Temple's bound for HeH₅⁶⁺ as a piece of the simple cubic lattice

Nuclei 1–6, of charges 2, 1, 1, 1, 1, 1, are fixed at (0,0,1), (1,0,0), (1,0,1), (1,1,1), (2,0,0) and (2,1,1), in units of 2. An electron in ℝ³, at distances r₁, …, r₆ from them, has H = −½Δ − 2/r₁ − 1/r₂ − … − 1/r₆ in atomic units. We enclose its ground energy E from a trial function's mean ⟨H⟩ and variance σ².

Bounds are rounded outwards (lower ones down, upper ones up), and gaps come from the printed numbers. Each basis's ⟨H⟩ and Eckart's numerator are rounded up, and ρ and Eckart's denominator down.

The point group Cs makes the sites within {2,4} and {5,6} equivalent. The distances, which the sums use unrounded, are
site | to 1 | to 2 | to 3 | to 4 | to 5 | to 6 | others' charge/distance, summed | ⟨H⟩ in its 1s orbital
1 | 0 | 2.83 | 2 | 2.83 | 4.47 | 4.47 | 1.65 | −3.65
2 | 2.83 | 0 | 2 | 2.83 | 2 | 3.46 | 2.35 | −2.78
3 | 2 | 2 | 0 | 2 | 2.83 | 2.83 | 2.71 | −3.09
5 | 4.47 | 2 | 2.83 | 3.46 | 0 | 2.83 | 1.94 | −2.40

The ground state has no node, so the group leaves it unchanged, and all trial functions below are invariant too. If ρ is at most the next level of that symmetry, then ⟨(H−E)(H−ρ)⟩ ≥ 0, so E ≥ ⟨H⟩ − σ²/(ρ − ⟨H⟩) once ⟨H⟩ < ρ. Birman–Schwinger with N Sturmian shells on each of the 6 sites and a bounded tail certifies these floors under the first three such levels:
N | lowest | second | third | time
2 | −6.73 | −4.59 | −4.51 | 30 ms
4 | −4.59 | −3.34 | −2.81 | 40 ms
6 | −4.03 | −3.24 | −2.62 | 0.1 s
8 | −3.86 | −3.20 | −2.58 | 0.5 s
10 | −3.791 | −3.184 | −2.567 | 2.5 s
So take ρ = −3.19.

As a first trial function u, add up
2e^(−0.3r₁²) + 10e^(−2.5r₁²);
e^(−0.3r₃²) + e^(−2.5r₃²).
With T = −½Δ and V = T − H, normalized u has ⟨T⟩ = 1.347, ⟨V⟩ = 4.875, ‖Tu‖² = 6.40, 2⟨Tu,Vu⟩ = 22.28 and ⟨V²⟩ = 32.34. So ⟨H⟩ is in [−3.528, −3.527] and σ² = ‖Hu‖² − ⟨H⟩² ≈ 6.40 − 22.28 + 32.34 − 12.44, from unrounded integrals, is at most 4.03, which gives E ≥ −3.528 − 4.03/0.337 ≥ −15.5.

Now give each site Gaussians with exponents 0.06×2.5ʲ, j = 0–31 for s, 1–10 for p, 1–6 for d and 2–4 for f, and keep their combinations of that symmetry; the interval integrals take 11 s. Temple uses the Ritz vector, and Lehmann's bound is Temple's maximized over the basis, which grows in j or in angular momentum, whichever gives the smaller σ². The split is the percentage of σ² within 0.08 of a site, from 0.08 to 0.8, and beyond 0.8 (uncertified).
basis | size | ⟨H⟩ | σ² ≤ | split | Temple | Lehmann | its gap/(−E)
s, j≤3 | 16 | −3.466 | 2.60 | 39/52/9 | −12.89 | −9.40 | 159%
sp, j≤3 | 46 | −3.515 | 2.40 | 41/52/7 | −10.90 | −7.07 | 95%
spd, j≤3 | 94 | −3.525 | 2.52 | 42/51/7 | −11.05 | −6.96 | 92%
spdf, j≤3 | 138 | −3.538 | 2.68 | 43/50/7 | −11.24 | −6.90 | 90%
spdf, j≤6 | 250 | −3.716 | 2.85 | 88/12/<1 | −9.14 | −5.22 | 40%
spdf, j≤10 | 306 | −3.724 | 0.612 | 100/<1/<1 | −4.88 | −4.10 | 10%
spdf, j≤15 | 326 | −3.7248 | 0.0647 | 100/<1/<1 | −3.846 | −3.798 | 2.0%
spdf, j≤20 | 346 | −3.7248 | 0.00664 | 99/<1/1 | −3.738 | −3.737 | 0.33%
spdf, j≤25 | 366 | −3.72484 | 0.000722 | 93/2/5 | −3.7262 | −3.7262 | 0.037%
spdf, j≤31 | 390 | −3.724845 | 9.75×10⁻⁵ | 47/17/36 | −3.72503 | −3.72502 | 0.0047%
In the last row Temple's bound is 9.75×10⁻⁵/0.535 ≈ 0.00018 under ⟨H⟩, and beats the Sturmian floor −3.791.

Raising the top exponent from 55879 to 5.5×10⁶ divides σ² by 9.7 and lifts Temple's bound by 0.11, while the unrounded ⟨H⟩ moves by 4×10⁻⁸. A missing cusp costs variance in proportion to (charge × ψ)² at the site. The best ψ has |ψ| = 1.5 at {1}, |ψ| = 0.064 at {2,4}, |ψ| = 0.21 at {3} and |ψ| = 0.010 at {5,6}, which, counting every site, predicts shares of 99%, <1%, <1% and <1%; within 0.08 of the sites, the row spdf, j≤15 has 99%, <1%, 1% and <1%. In the row spdf, j≤6, Lehmann's vector cuts Temple's error, measured from −3.724845, 3.6-fold although only 36% of it is the wanted state; 64% is the last row's second Ritz state, at −3.16.

Leaving out some of the 390 functions moves the two unrounded bounds as follows:
left out | ⟨H⟩ rises by | Lehmann falls by
j>10 | 4.1×10⁻⁵ | 0.37
exponents up to 0.15 | 3.1×10⁻⁶ | 2.2×10⁻⁵
p | 0.0028 | 0.030
d | 0.00064 | 0.0057
f | 2.6×10⁻⁵ | 0.00039
those on {1} | 0.29 | 0.23
those on {2,4} | 0.0011 | 0.0016
those on {3} | 0.0041 | 0.0077
those on {5,6} | 2.6×10⁻⁵ | 0.00013

The second level's floor from N = 2, −4.59, is under E itself and can't serve as ρ. With ρ = −3.34 from N = 4, Temple's last gap would be 0.00025 in place of 0.00018. Lehmann's method with two levels under ρ = −2.57 gives E ≥ −3.72493. Its floor for the second level of this symmetry, with the second Ritz value, puts that level in [−3.164315, −3.164246], which is [0.56053, 0.56069] above E. By Eckart's inequality, at most (⟨H⟩ − E)/(ρ − E) ≤ 8.5×10⁻⁵/0.534 ≤ 0.00016 of the last Ritz vector's squared norm lies outside the true state. Altogether −3.72493 ≤ E ≤ −3.724845.